Seven quantum particles joined as a network of 11 bonds: bounds from springs

Seven distinguishable particles of mass 1 move in the two-dimensional continuum at zero total momentum. They are bonded along 12, 13, 15, 16, 24, 25, 34, 36, 47, 57, 67, and H = Σpᵢ²/2mᵢ + Σ_bonds v(r), with ħ = 1. Bound the ground-state energy E for v = ln r and v = r.

Bounds are rounded outwards (lower ones down, upper ones up), and the constants in their formulas in the safe direction. Percentages come from the printed numbers.

If the kinetic energy is at least Σap², with each p conjugate to its bond, then E is at least the sum of the lowest levels e(a) of ap² + v. The naive split divides each particle's 1/2m equally among its bonds. Any springs kr²/2 on the bonds give a split that wastes nothing: if their ground state has ⟨r²⟩ = D on a bond, then a = kD²/2 and p = Σₗ⟨rₗ·r⟩pₗ/⟨r²⟩ (optimized Hall–Post). In the tables D, a and e are rounded down in turn, and sums count each bond of a row. For k = 1 the normal modes' z = ω² solve (z − 2)(z − 4)(z² − 8z + 14)² = 0, and are 2, 2.59, 2.59, 4, 5.41, 5.41, so Σω = ΣD ≈ 11.28.
bonds | naive a | D | a
12, 13, 15, 16 | 1/8 + 1/6 = 7/24 | 0.988626 | 0.488690
24, 34, 57, 67 | 1/6 + 1/6 = 1/3 | 1.056547 | 0.558145
25, 36 | 1/6 + 1/6 = 1/3 | 1.025821 | 0.526154
47 | 1/6 + 1/6 = 1/3 | 1.051642 | 0.552975

For v = ln r, scaling gives e(a) ≥ 0.526508 + (ln a)/2. The best springs obey k ∝ 1/D, solved by iteration (0.06 s) and rounded.
bond | naive e | e at k = 1 | tuned k | D | a | e
12 (×4) | −0.0896 | 0.1684 | 1 | 0.99887 | 0.49887 | 0.1788
24 (×4) | −0.0228 | 0.2349 | 0.91 | 1.09860 | 0.54914 | 0.2268
25 (×2) | −0.0228 | 0.2054 | 0.95 | 1.04959 | 0.52327 | 0.2026
47 | −0.0228 | 0.2302 | 0.91 | 1.10016 | 0.55071 | 0.2282
Summing over bonds gives E ≥ −0.5180 (naive), 2.2542 (k = 1) and 2.2558 (tuned k). Parabolas α + 1 kr²/2 that touch v lie above it, so envelope theory gives Σα + Σω ≤ −5.2129 + 10.9899 × √1, and E ≤ 5.7770. A Gaussian with variances sD has ⟨H⟩ ≤ 2.7475/s + 5.5 ln s + 0.91961, so E ≤ 2.6024 at s = 0.5. Write it as exp(−ρ²/4s). Any function of this hyperradius ρ sees at most −0.91584∇² + 11 ln ρ − 12.276 in 12 dimensions, the operator that reproduces those terms, so E ≤ 2.5280.
Thus 2.2558 ≤ E ≤ 2.5280. Relative to ⟨T⟩ = 5.5, the three splits fall short by 55%, 5.0% and 4.9%, and the envelope misses by 59%. Tuning the springs closes under 1% of the gap left at k = 1.

For v = r, scaling gives e(a) ≥ 1.73721 a^(1/3). The best springs obey k ∝ 1/√D, solved by iteration (0.06 s) and rounded.
bond | naive e | e at k = 1 | tuned k | D | a | e
12 (×4) | 1.152 | 1.36834 | 1 | 0.992939 | 0.492963 | 1.37232
24 (×4) | 1.204 | 1.43032 | 0.96 | 1.074481 | 0.554164 | 1.42691
25 (×2) | 1.204 | 1.40245 | 0.98 | 1.035560 | 0.525468 | 1.40184
47 | 1.204 | 1.42589 | 0.96 | 1.072323 | 0.551940 | 1.42500
Summing over bonds gives E ≥ 13.036 (naive), 15.42543 (k = 1) and 15.42560 (tuned k). Parabolas α + 1.01 kr²/2 that touch v lie above it, so envelope theory gives Σα + Σω ≤ 5.569 + 11.157 × √1.01, and E ≤ 16.782. A Gaussian with variances sD has ⟨H⟩ ≤ 2.7893/s + 14.041 √s, so E ≤ 15.484 at s = 0.54. Functions of its hyperradius see at most −0.92977∇² + 4.1386 ρ in 12 dimensions, so E ≤ 15.470.
Thus 15.42560 ≤ E ≤ 15.470. Relative to the best upper bound, the three splits fall short by 16%, 0.29% and 0.29%, and the envelope misses by 8.5%. Tuning the springs closes under 1% of the gap left at k = 1.